Symmetry sectors of the t–J model on an open chain of four sites

The bonds ⟨ij⟩ are 1–2, 2–3, 3–4. N electrons, at most one to a site, hop with amplitude −t and interact by Σ J(Sᵢ·Sⱼ − nᵢnⱼ/4). Enclose the lowest eigenvalue E₀, and find its symmetry, for
  (a) N = 3; t = 1 on 2–3 and 3 elsewhere; J = 4 on 2–3 and 2 elsewhere
  (b) N = 3; t = 3 on 2–3 and 1 elsewhere; J = 2 on 2–3 and 1 elsewhere
  (c) N = 3; t = 1 on 2–3 and 3 elsewhere; J = 1 on 2–3 and 2 elsewhere

Bounds are rounded outwards (lower ones down, upper ones up).

(a) Label an empty site 0, and order the creation operators by site, ↑ before ↓. A symmetry relabels them, and reordering gives a sign. Take Sᶻ = 1/2, which every multiplet has. Split the 12 states by their sign under the site swap (1 4)(2 3). In a sector, the amplitudes of a few configurations fix the rest, and each row below gives Hψ at one of them.

Sector (+), on ↑↑↓0, ↑↑0↓, ↑↓↑0, ↑↓0↑, ↑0↑↓, ↓↑↑0: [[−2, −3, 2, 0, 0, 0], [−3, 0, 0, 0, −1, 0], [2, 0, −3, −3, 0, 1], [0, 0, −3, 0, −1, 0], [0, −1, 0, −1, −1, 3], [0, 0, 1, 0, 3, −1]]. Its characteristic polynomial is x⁶ + 7x⁵ − 17x⁴ − 132x³ + 114x² + 486x − 486 = (x² − x − 9)(x⁴ + 8x³ − 60x + 54). At x = −6.24 − u, x⁴ + 8x³ − 60x + 54 is u⁴ + 16.96u³ + 83.8656u² + 97.38…u + 0.771…, which has no zero for u ≥ 0, and at x = −6.23 it has the other sign, about −0.19. The factor x² − x − 9 first vanishes at 1/2 − √37/2 ≈ −2.54. So the lowest root lies between −6.24 and −6.23.

Sector (−), on ↑↑↓0, ↑↑0↓, ↑↓↑0, ↑↓0↑, ↑0↑↓, ↓↑↑0: [[−2, −3, 2, 0, 0, 0], [−3, 0, 0, 0, −1, 0], [2, 0, −3, −3, 0, 1], [0, 0, −3, −2, 1, 0], [0, −1, 0, 1, −1, −3], [0, 0, 1, 0, −3, −1]]. Its polynomial is x⁶ + 9x⁵ − 3x⁴ − 146x³ − 66x² + 636x + 108 = (x² + x − 9)(x⁴ + 8x³ − 2x² − 72x − 12). At x = −6.76 − u, x⁴ + 8x³ − 2x² − 72x − 12 is u⁴ + 19.04u³ + 109.9456u² + 183.88…u + 0.269…, and at x = −6.75 it is about −1.56. The factor x² + x − 9 first vanishes at −1/2 − √37/2 ≈ −3.54. So the lowest root lies between −6.76 and −6.75.

So −6.76 ≤ E₀ ≤ −6.75, in sector (−). Every level of the other sector is at least 0.51 higher. A bound from the fully symmetric sector alone would have been false.

(b) Split the 12 states by their sign under the site swap (1 4)(2 3).

Sector (+), on ↑↑↓0, ↑↑0↓, ↑↓↑0, ↑↓0↑, ↑0↑↓, ↓↑↑0: [[−1, −1, 1, 0, 0, 0], [−1, 0, 0, 0, −3, 0], [1, 0, −3/2, −1, 0, 1/2], [0, 0, −1, 5/2, −1/2, 0], [0, −3, 0, −1/2, −1/2, 1], [0, 0, 1/2, 0, 1, −1/2]]. Its polynomial is x⁶ + x⁵ − 18x⁴ − 14x³ + (291/4)x² + (187/4)x + 29/4 = (x² − 3x − 1)(x⁴ + 4x³ − 5x² − 25x − 29/4). At x = −3.64 − u, x⁴ + 4x³ − 5x² − 25x − 29/4 is u⁴ + 10.56u³ + 30.8176u² + 22.51…u + 0.139…, and at x = −3.63 it is about −0.082. The factor x² − 3x − 1 first vanishes at 3/2 − √13/2 ≈ −0.30. So the lowest root lies between −3.64 and −3.63.

Sector (−), on ↑↑↓0, ↑↑0↓, ↑↓↑0, ↑↓0↑, ↑0↑↓, ↓↑↑0: [[−1, −1, 1, 0, 0, 0], [−1, 0, 0, 0, −3, 0], [1, 0, −3/2, −1, 0, 1/2], [0, 0, −1, −7/2, 1/2, 0], [0, −3, 0, 1/2, −1/2, −1], [0, 0, 1/2, 0, −1, −1/2]]. Its polynomial is x⁶ + 7x⁵ + 3x⁴ − 62x³ − (459/4)x² − (113/4)x + 83/4 = (x² + 3x − 1)(x⁴ + 4x³ − 8x² − 34x − 83/4). At x = −4.28 − u, x⁴ + 4x³ − 8x² − 34x − 83/4 is u⁴ + 13.12u³ + 50.5504u² + 59.31…u + 0.175…, and at x = −4.27 it is about −0.41. The factor x² + 3x − 1 first vanishes at −3/2 − √13/2 ≈ −3.30. So the lowest root lies between −4.28 and −4.27.

So −4.28 ≤ E₀ ≤ −4.27, in sector (−). Every level of the other sector is at least 0.63 higher. A bound from the fully symmetric sector alone would have been false.

(c) Split the 12 states by their sign under the site swap (1 4)(2 3).

Sector (+), on ↑↑↓0, ↑↑0↓, ↑↓↑0, ↑↓0↑, ↑0↑↓, ↓↑↑0: [[−1/2, −3, 1/2, 0, 0, 0], [−3, 0, 0, 0, −1, 0], [1/2, 0, −3/2, −3, 0, 1], [0, 0, −3, 0, −1, 0], [0, −1, 0, −1, −1, 3], [0, 0, 1, 0, 3, −1]]. Its polynomial is x⁶ + 4x⁵ − (49/2)x⁴ − (153/2)x³ + (381/2)x² + 324x − 486 = (x² − x − 9)(x⁴ + 5x³ − (21/2)x² − 42x + 54). At x = −4.98 − u, x⁴ + 5x³ − (21/2)x² − 42x + 54 is u⁴ + 14.92u³ + 63.6024u² + 59.43…u + 0.285…, and at x = −4.97 it is about −0.30. The factor x² − x − 9 first vanishes at 1/2 − √37/2 ≈ −2.54. So the lowest root lies between −4.98 and −4.97.

Sector (−), on ↑↑↓0, ↑↑0↓, ↑↓↑0, ↑↓0↑, ↑0↑↓, ↓↑↑0: [[−1/2, −3, 1/2, 0, 0, 0], [−3, 0, 0, 0, −1, 0], [1/2, 0, −3/2, −3, 0, 1], [0, 0, −3, −2, 1, 0], [0, −1, 0, 1, −1, −3], [0, 0, 1, 0, −3, −1]]. Its polynomial is x⁶ + 6x⁵ − (33/2)x⁴ − (211/2)x³ + (177/2)x² + 456x − 216 = (x² + x − 9)(x⁴ + 5x³ − (25/2)x² − 48x + 24). At x = −5.56 − u, x⁴ + 5x³ − (25/2)x² − 48x + 24 is u⁴ + 17.24u³ + 89.5816u² + 132.81…u + 0.712…, and at x = −5.55 it is about −0.61. The factor x² + x − 9 first vanishes at −1/2 − √37/2 ≈ −3.54. So the lowest root lies between −5.56 and −5.55.

So −5.56 ≤ E₀ ≤ −5.55, in sector (−). Every level of the other sector is at least 0.57 higher. A bound from the fully symmetric sector alone would have been false.